A bound from hypervirial identities for a quartic-plus-sextic potential in two dimensions

(a) A particle in two dimensions has H = −∇² + V with V = r⁶ + r⁴/2 (ħ²/2m = 1). E₀ is its lowest energy with angular momentum ℓ = 1. Bound E₀ from below using only the relations between the moments of an eigenstate.
(b) As in (a), with ℓ = 2.
(c) As in (a), with ℓ = 3.

Bounds are rounded outwards (lower ones down, upper ones up). Gaps and percentages come from the rounded numbers as printed.

(a) Writing ψ = re^(iθ)f(r) makes f a radial function in 4 dimensions, with ∇²f = f″ + 3f′/r and weight r³.

In an eigenstate the commutator of H with rⁿ⁺¹ d/dr averages to zero. Eliminating f′² by the equation of motion leaves E⟨rⁿ⟩ = ⟨rⁿV + rⁿ⁺¹V′/(2n + 2)⟩ − (n(n − 2)(n + 2)/(4(n + 1)))⟨rⁿ⁻²⟩. A combination of these reads E⟨w⟩ = ⟨wU⟩, and if its weight w(r) is positive then E ≥ inf U.

Here
  n = 2: E⟨r²⟩ = ⟨2r⁸ + 5r⁶/6⟩
  n = 4: E⟨r⁴⟩ = ⟨8r¹⁰/5 + 7r⁸/10 − 12r²/5⟩
  n = 6: E⟨r⁶⟩ = ⟨10r¹²/7 + 9r¹⁰/14 − 48r⁴/7⟩
The weight w = r⁶ − 3r⁴ + 3r² = r²(r² − 3/2)² + 3r²/4 gives wU = 10r¹²/7 − 291r¹⁰/70 + 39r⁸/10 + 5r⁶/2 − 48r⁴/7 + 36r²/5, and
  (r⁴ − 3r² + 3)(U − 9/4) = 10r¹⁰/7 − 291r⁸/70 + 39r⁶/10 + r⁴/4 − 3r²/28 + 9/20 = (r² − 3/2)²(10r⁶/7 + 9r⁴/70 + 23r²/105 + 1/5) + 179r⁶/210 + 117r⁴/280 ≥ 0
so E₀ ≥ 9/4 = 2.25.

Upper bound. The mean energy of any trial state is at least E₀. The state f = e^(−ar²/2) has ⟨rⁿ⁺²⟩/⟨rⁿ⟩ = (n + 4)/(2a), and kinetic energy 2a. So ⟨H⟩ = 2a + 24/a³ + 3/a², which has a minimum near a = 2.57, and a = 5/2 gives E₀ ≤ 5 + 192/125 + 12/25 = 877/125 < 7.02.

A more flexible state does better. Take f = (1 + 2r²)φ with φ = e^(−2r²), so that f′/φ = −8r³. Averaging over the normalized φ², ⟨rⁿ⁺²⟩/⟨rⁿ⟩ = (n + 4)/8, so ⟨r²⟩ = 1/2, ⟨r⁴⟩ = 3/8, ⟨r⁶⟩ = 3/8, ⟨r⁸⟩ = 15/32 and ⟨r¹⁰⟩ = 45/64. Then
  norm = ⟨4r⁴ + 4r² + 1⟩ = 3/2 + 2 + 1 = 9/2
  kinetic = ⟨64r⁶⟩ = 24
  potential = ⟨4r¹⁰ + 6r⁸ + 3r⁶ + r⁴/2⟩ = 45/16 + 45/16 + 9/8 + 3/16 = 111/16
and E₀ ≤ (24 + 111/16)/(9/2) = 55/8 < 6.88.

So 2.25 ≤ E₀ ≤ 6.88, a gap of 68% of the height above the bottom of the well. Numerically (uncertified) E₀ ≈ 6.797. On the same scale the lower bound misses it by 67%, and the upper bounds 7.02 and 6.88 by 3.3% and 1.2%.

(b) Writing ψ = r²e^(2iθ)f(r) makes f a radial function in 6 dimensions, with ∇²f = f″ + 5f′/r and weight r⁵.

Eliminating f′² by the equation of motion leaves E⟨rⁿ⟩ = ⟨rⁿV + rⁿ⁺¹V′/(2n + 2)⟩ − (n(n − 4)(n + 4)/(4(n + 1)))⟨rⁿ⁻²⟩.

Here
  n = 2: E⟨r²⟩ = ⟨2r⁸ + 5r⁶/6 + 2⟩
The weight w = r² gives wU = 2r⁸ + 5r⁶/6 + 2, and
  r²(U − 94/27) = 2r⁸ + 5r⁶/6 − 94r²/27 + 2 = (r² − 2/3)²(2r⁴ + 7r²/2 + 34/9) + 26/81 ≥ 0
so E₀ ≥ 94/27 > 3.48.

Add
  n = 4: E⟨r⁴⟩ = ⟨8r¹⁰/5 + 7r⁸/10⟩
  n = 6: E⟨r⁶⟩ = ⟨10r¹²/7 + 9r¹⁰/14 − 30r⁴/7⟩
The weight w = r⁶ − 10r⁴/3 + 3r² = r²(r² − 5/3)² + 2r²/9 gives wU = 10r¹²/7 − 197r¹⁰/42 + 11r⁸/3 + 5r⁶/2 − 30r⁴/7 + 6, and
  r²(3r⁴ − 10r² + 9)(U − 6) = 30r¹²/7 − 197r¹⁰/14 + 11r⁸ − 21r⁶/2 + 330r⁴/7 − 54r² + 18 = (r² − 3/4)²[r²(r² − 5/3)²(30r²/7 + 93/14) + (1237/168)(r² − 2)² + r²/3 + 107/42] + 103r⁶/672 + 681r⁴/896 ≥ 0
so E₀ ≥ 6.

Upper bound. The state f = e^(−ar²/2) has ⟨rⁿ⁺²⟩/⟨rⁿ⟩ = (n + 6)/(2a), and kinetic energy 3a. So ⟨H⟩ = 3a + 60/a³ + 6/a², which has a minimum near a = 2.91, and a = 3 gives E₀ ≤ 9 + 20/9 + 2/3 = 107/9 < 11.89.

A more flexible state does better. Take f = (1 + 2r²)φ with φ = e^(−2r²), so that f′/φ = −8r³. Averaging over the normalized φ², ⟨rⁿ⁺²⟩/⟨rⁿ⟩ = (n + 6)/8, so ⟨r²⟩ = 3/4, ⟨r⁴⟩ = 3/4, ⟨r⁶⟩ = 15/16, ⟨r⁸⟩ = 45/32 and ⟨r¹⁰⟩ = 315/128. Then
  norm = ⟨4r⁴ + 4r² + 1⟩ = 3 + 3 + 1 = 7
  kinetic = ⟨64r⁶⟩ = 60
  potential = ⟨4r¹⁰ + 6r⁸ + 3r⁶ + r⁴/2⟩ = 315/32 + 135/16 + 45/16 + 3/8 = 687/32
and E₀ ≤ (60 + 687/32)/7 = 2607/224 < 11.64.

So 6.00 ≤ E₀ ≤ 11.64, a gap of 49% of the height above the bottom of the well. Numerically (uncertified) E₀ ≈ 11.591. On the same scale the lower bounds 3.48 and 6.00 miss it by 70% and 48%, and the upper bounds 11.89 and 11.64 by 2.6% and 0.42%.

(c) Writing ψ = r³e^(3iθ)f(r) makes f a radial function in 8 dimensions, with ∇²f = f″ + 7f′/r and weight r⁷.

Eliminating f′² by the equation of motion leaves E⟨rⁿ⟩ = ⟨rⁿV + rⁿ⁺¹V′/(2n + 2)⟩ − (n(n − 6)(n + 6)/(4(n + 1)))⟨rⁿ⁻²⟩.

Here
  n = 2: E⟨r²⟩ = ⟨2r⁸ + 5r⁶/6 + 16/3⟩
The weight w = r² gives wU = 2r⁸ + 5r⁶/6 + 16/3, and
  r²(U − 7) = 2r⁸ + 5r⁶/6 − 7r² + 16/3 = (r² − 1)²(2r⁴ + 11r²/3 + 16/3) + 7r⁶/6 ≥ 0
so E₀ ≥ 7.

Upper bound. The state f = e^(−ar²/2) has ⟨rⁿ⁺²⟩/⟨rⁿ⟩ = (n + 8)/(2a), and kinetic energy 4a. So ⟨H⟩ = 4a + 120/a³ + 10/a², which has a minimum near a = 3.21, and a = 3 gives E₀ ≤ 12 + 40/9 + 10/9 = 158/9 < 17.56.

A more flexible state does better. Take f = (1 + r²)φ with φ = e^(−2r²), so that f′/φ = −4r³ − 2r. Averaging over the normalized φ², ⟨rⁿ⁺²⟩/⟨rⁿ⟩ = (n + 8)/8, so ⟨r²⟩ = 1, ⟨r⁴⟩ = 5/4, ⟨r⁶⟩ = 15/8, ⟨r⁸⟩ = 105/32 and ⟨r¹⁰⟩ = 105/16. Then
  norm = ⟨r⁴ + 2r² + 1⟩ = 5/4 + 2 + 1 = 17/4
  kinetic = ⟨16r⁶ + 16r⁴ + 4r²⟩ = 30 + 20 + 4 = 54
  potential = ⟨r¹⁰ + 5r⁸/2 + 2r⁶ + r⁴/2⟩ = 105/16 + 525/64 + 15/4 + 5/8 = 1225/64
and E₀ ≤ (54 + 1225/64)/(17/4) = 4681/272 < 17.21.

So 7.00 ≤ E₀ ≤ 17.21, a gap of 60% of the height above the bottom of the well. Numerically (uncertified) E₀ ≈ 17.095. On the same scale the lower bound misses it by 59%, and the upper bounds 17.56 and 17.21 by 2.7% and 0.67%.